Bosons with pair hopping on the ladder with unequal legs at filling 1/2

Each site of the infinite ladder with unequal legs (one leg of A sites and one of B sites) holds any number of bosons, n = b†b. An A site (1/2 of all) has 2 AA bonds and 1 rung bond, and a B site has 2 BB bonds and 1 rung bond.
H = −Σ_AA K_ij − Σ_BB K_ij − Σ_rung K_ij + Σ u_i, with K_ij = b_i†b_j + ¼b_i†²b_j² + h.c. and u = 3n(n − 1), to which B sites add 5n.
Bound e, the lowest energy per site at mean density ⟨n⟩ = 1/2.

Bounds and percentage ranges are rounded outwards (lower ends down, upper ends up). Gaps and other percentages come from the printed numbers.

Anderson's bound writes H as a sum of overlapping cluster Hamiltonians h, each at least its lowest level. Single bonds need no chemical potential here. Each h conserves N = Σ n, so small N can be diagonalized (levels at or near the minimum are rounded down, to certified floors). For the tail of large N, h is bounded by a sum of one-site floors, since K_ij ≤ κ_i + κ_j with κ = ¾n + ¼n².
An AA bond has h = −K₁₂ + (1/3)(u₁ + u₂). On |1, 1⟩, |2, 0⟩ (symmetrized) it is [0, −2; −2, 3/2]. For N = 0…3 the lowest levels are 0, −1, −1.3861, −0.969. For whole n the floor is 0.75n² − 1.75n ≥ 0.6n − 1.7 on each end, so h ≥ 0.6N − 3.4, which is at least −1 from N = 4 on.
A BB bond has h = −K₁₂ + (1/3)(u₁ + u₂). On |1, 1⟩, |2, 0⟩ (symmetrized) it is [10/3, −2; −2, 29/6]. For N = 0…2 the lowest levels are 0, 0.667, 1.947. For whole n the floor is 0.75n² − (1/12)n ≥ 0 on each end, so h ≥ 0 for all N.
A rung bond, from A to B, has h = −K₁₂ + (1/3)u₁ + (1/3)u₂. On |0, 2⟩, |1, 1⟩, |2, 0⟩ it is [16/3, −√2, −1/2; −√2, 5/3, −√2; −1/2, −√2, 2]. For N = 0…2 the lowest levels are 0, −0.4684, 0.038. For whole n the floor is 0.75n² − 1.75n ≥ 0.7n − 1.9 on A and 0.75n² − (1/12)n ≥ 0.7n − 1/30 on B, so h ≥ 0.7N − 29/15, which is at least 0.1666 from N = 3 on.
So e ≥ 1/2 × (−1.3861) + 1/2 × 0 + 1/2 × (−0.4684) ≥ −0.928.

Trial states bound e from above. The best Gutzwiller product of one-site states that was found has probabilities P(0), P(1), … ≈ 0.255, 0.614, 0.122, 0.009, <0.001, … with |⟨b⟩| = 0.84 on A, and 0.889, 0.107, 0.004, <0.001, … with |⟨b⟩| = 0.34 on B. From its unrounded amplitudes, on-site energy 0.749 and hopping −1.171 give e ≤ −0.422. Products of clusters of 2 sites, holding all the rung bonds, give −0.435. Matrix-product states of bond dimension 2, 4, 8 and 12 give −0.494, −0.514, −0.517 and −0.518.

In the table, a cluster's bonds first have equal weights within a class, each with its share of its ends. Then each u, n and bond gets its own weight. The chemical potential is optimized for every entry. Sectors up to the listed N are certified one by one, on symmetric states, which hold the lowest level by Perron–Frobenius. A star is all the bonds at one site. A double star is a bond and every bond that touches it. 'With all neighbours' adds every adjacent site, and all bonds among them. An asterisk means that the tail's floor is reached, so a higher N could do better. Gaps from the reweighted bounds to −0.518 are relative to T = 1.13, the size of the hopping energy in the matrix-product state.
clusters | sites | N ≤ | states in the largest sector | e ≥ (equal) | e ≥ (reweighted) | gap | seconds
bonds | 2, 2, 2 | 24 | 25 | −0.928 | −0.727* | 18% | 0.2
stars | 4, 4 | 10 | 161 | −0.705 | −0.604 | 7.6% | 0.5
4-rings | 4 | 8 | 85 | −0.692 | −0.692 | 15% | 0.08
double stars | 6, 6, 6 | 18 | 16852 | −0.656 | −0.570* | 4.6% | 23
two 4-rings on one bond | 6 | 12 | 3164 | −0.610 | −0.599 | 7.2% | 0.8
bonds with all neighbours | 6, 6, 6 | 12 | 3164 | −0.621 | −0.567 | 4.3% | 2
4-rings with all neighbours | 8 | 15 | 85272 | −0.581 | −0.565 | 4.2% | 31

Once averaged over the lattice's symmetries, a state has the same ⟨n⟩, ⟨u⟩ and ⟨K⟩ throughout each class, and reweighting exploits that. The optimum of the equally weighted 4-rings with all neighbours has these uncertified averages:
part | averages | its best share of the class's u or K
α: 2 A sites of degree 3 | ⟨n⟩ = 0.92, ⟨u⟩ = 0.78 | 0.84
β: 2 B sites of degree 3 | ⟨n⟩ = 0.08, ⟨u⟩ = 0.39 | 0.92
γ: 2 A sites of degree 2 | ⟨n⟩ = 0.91, ⟨u⟩ = 0.58 | 0.16
δ: 2 B sites of degree 2 | ⟨n⟩ = 0.09, ⟨u⟩ = 0.48 | 0.08
1 AA bond α–α | ⟨K⟩ = 1.55 | 0.50
2 rung bonds α–β | ⟨K⟩ = 0.52 | 0.96
2 AA bonds α–γ | ⟨K⟩ = 1.59 | 0.50
1 BB bond β–β | ⟨K⟩ = 0.15 | 0.37
2 BB bonds β–δ | ⟨K⟩ = 0.17 | 0.63
2 rung bonds γ–δ | ⟨K⟩ = 0.58 | 0.04
After reweighting, ⟨u⟩ = 0.72 on A sites, ⟨u⟩ = 0.46 on B sites, ⟨K⟩ = 1.57 on AA bonds, ⟨K⟩ = 0.56 on rung bonds and ⟨K⟩ = 0.17 on BB bonds. Leaving the weights of n, of u or of the bonds unoptimized gives −0.568, −0.579 or −0.575. With all weights free, also making equivalent sites agree on every P(n) up to n = 4 adds nothing visible. Thus −0.565 ≤ e ≤ −0.518, and the Gutzwiller bound is too high by 8.4% to 13% of T.

With the hopping scaled by s, using reweighted bonds with all neighbours:
s | e ≥ | Gutzwiller e ≤ | its largest |⟨b⟩|
1/4 | −0.029 (limited by the tail) | 0.001 | <0.01
1/2 | −0.125 | −0.005 | 0.41
3/4 | −0.307 | −0.160 | 0.77
5/4 | −0.876 | −0.735 | 0.87
As e is concave in s, the true hopping energy at s = 1 is at least (−0.876 + 0.518)/0.25 = −1.432 and at most (−0.518 + 0.307)/0.25 = −0.844.